Matching powers in a factorization for a sextic single well

(a) A particle on the line has H = −d²/dx² + V with V = x⁶/4 + x⁴ − x³/2 − x²/2 − x (ħ²/2m = 1). E₀ is its lowest energy. Choose the factorization so as to cancel as much of V as possible. Does it give E₀ exactly?
(b) As in (a), with V = x⁶/4 + 3x⁴/2 − x³/2 + 3x²/4 − 3x/2.
(c) As in (a), with V = x⁶/4 + 2x⁴ − x³/2 + 5x²/2 − 2x.

Bounds are rounded outwards (lower ones down, upper ones up). Percentages come from the rounded numbers as printed.

(a) For real W(x), integrating ‖ψ′ + Wψ‖² by parts gives H = A†A + U, with A = d/dx + W and U = V + W′ − W². As A†A ≥ 0, E₀ ≥ inf U, and a number lies under U if the difference can be written with no negative term. Take W = ax³ + bx² + kx + s, and cancel the coefficients in U of
  x⁶: 1/4 − a² = 0, take a = 1/2
  x⁵: −2ab = −b = 0, so b = 0
  x⁴: −2ak − b² + 1 = 1 − k = 0, so k = 1
  x³: −2as − 2bk − 1/2 = −s − 1/2 = 0, so s = −1/2

With W = x³/2 + x − 1/2,
  W′ = 3x²/2 + 1 and W² = x⁶/4 + x⁴ − x³/2 + x² − x + 1/4
  U = 3/4
is constant. A annihilates χ = exp(−∫W), and χ = e^(−x⁴/8 − x²/2 + x/2) has finite energy. So E₀ = 3/4 exactly.

For comparison: take ψ = φ = e^(−3(x − 1/3)²/4), so that ψ′/φ = 1/2 − 3x/2. Averaging over the normalized φ², x is Gaussian with mean 1/3 and variance 1/3, so ⟨x⟩ = 1/3, ⟨x²⟩ = 4/9, ⟨x³⟩ = 10/27, ⟨x⁴⟩ = 46/81 and ⟨x⁶⟩ = 856/729. Then
  kinetic = ⟨9x²/4 − 3x/2 + 1/4⟩ = 1 − 1/2 + 1/4 = 3/4
  potential = ⟨x⁶/4 + x⁴ − x³/2 − x²/2 − x⟩ = 214/729 + 46/81 − 5/27 − 2/9 − 1/3 = 88/729
and E₀ ≤ 3/4 + 88/729 = 2539/2916 < 0.871. That is too high by 7.3% of the zero-point energy (1.65).

(b) Take W = ax³ + bx² + kx + s, and cancel the coefficients in U of
  x⁶: 1/4 − a² = 0, take a = 1/2
  x⁵: −2ab = −b = 0, so b = 0
  x⁴: −2ak − b² + 3/2 = 3/2 − k = 0, so k = 3/2
  x³: −2as − 2bk − 1/2 = −s − 1/2 = 0, so s = −1/2

With W = x³/2 + 3x/2 − 1/2,
  W′ = 3x²/2 + 3/2 and W² = x⁶/4 + 3x⁴/2 − x³/2 + 9x²/4 − 3x/2 + 1/4
  U = 5/4
is constant. A annihilates χ = exp(−∫W), and χ = e^(−x⁴/8 − 3x²/4 + x/2) has finite energy. So E₀ = 5/4 exactly.

For comparison: take ψ = φ = e^(−(x − 1/4)²), so that ψ′/φ = 1/2 − 2x. Averaging over the normalized φ², x is Gaussian with mean 1/4 and variance 1/4, so ⟨x⟩ = 1/4, ⟨x²⟩ = 5/16, ⟨x³⟩ = 13/64, ⟨x⁴⟩ = 73/256 and ⟨x⁶⟩ = 1741/4096. Then
  kinetic = ⟨4x² − 2x + 1/4⟩ = 5/4 − 1/2 + 1/4 = 1
  potential = ⟨x⁶/4 + 3x⁴/2 − x³/2 + 3x²/4 − 3x/2⟩ = 1741/16384 + 219/512 − 13/128 + 15/64 − 3/8 = 4781/16384
and E₀ ≤ 1 + 4781/16384 = 21165/16384 < 1.292. That is too high by 2.3% of the zero-point energy (1.79).

(c) Take W = ax³ + bx² + kx + s, and cancel the coefficients in U of
  x⁶: 1/4 − a² = 0, take a = 1/2
  x⁵: −2ab = −b = 0, so b = 0
  x⁴: −2ak − b² + 2 = 2 − k = 0, so k = 2
  x³: −2as − 2bk − 1/2 = −s − 1/2 = 0, so s = −1/2

With W = x³/2 + 2x − 1/2,
  W′ = 3x²/2 + 2 and W² = x⁶/4 + 2x⁴ − x³/2 + 4x² − 2x + 1/4
  U = 7/4
is constant. A annihilates χ = exp(−∫W), and χ = e^(−x⁴/8 − x² + x/2) has finite energy. So E₀ = 7/4 exactly.

For comparison: take ψ = φ = e^(−5(x − 1/5)²/4), so that ψ′/φ = 1/2 − 5x/2. Averaging over the normalized φ², x is Gaussian with mean 1/5 and variance 1/5, so ⟨x⟩ = 1/5, ⟨x²⟩ = 6/25, ⟨x³⟩ = 16/125, ⟨x⁴⟩ = 106/625 and ⟨x⁶⟩ = 3076/15625. Then
  kinetic = ⟨25x²/4 − 5x/2 + 1/4⟩ = 3/2 − 1/2 + 1/4 = 5/4
  potential = ⟨x⁶/4 + 2x⁴ − x³/2 + 5x²/2 − 2x⟩ = 769/15625 + 212/625 − 8/125 + 3/5 − 2/5 = 8194/15625
and E₀ ≤ 5/4 + 8194/15625 < 1.7745. That is too high by 1.1% of the zero-point energy (2.14).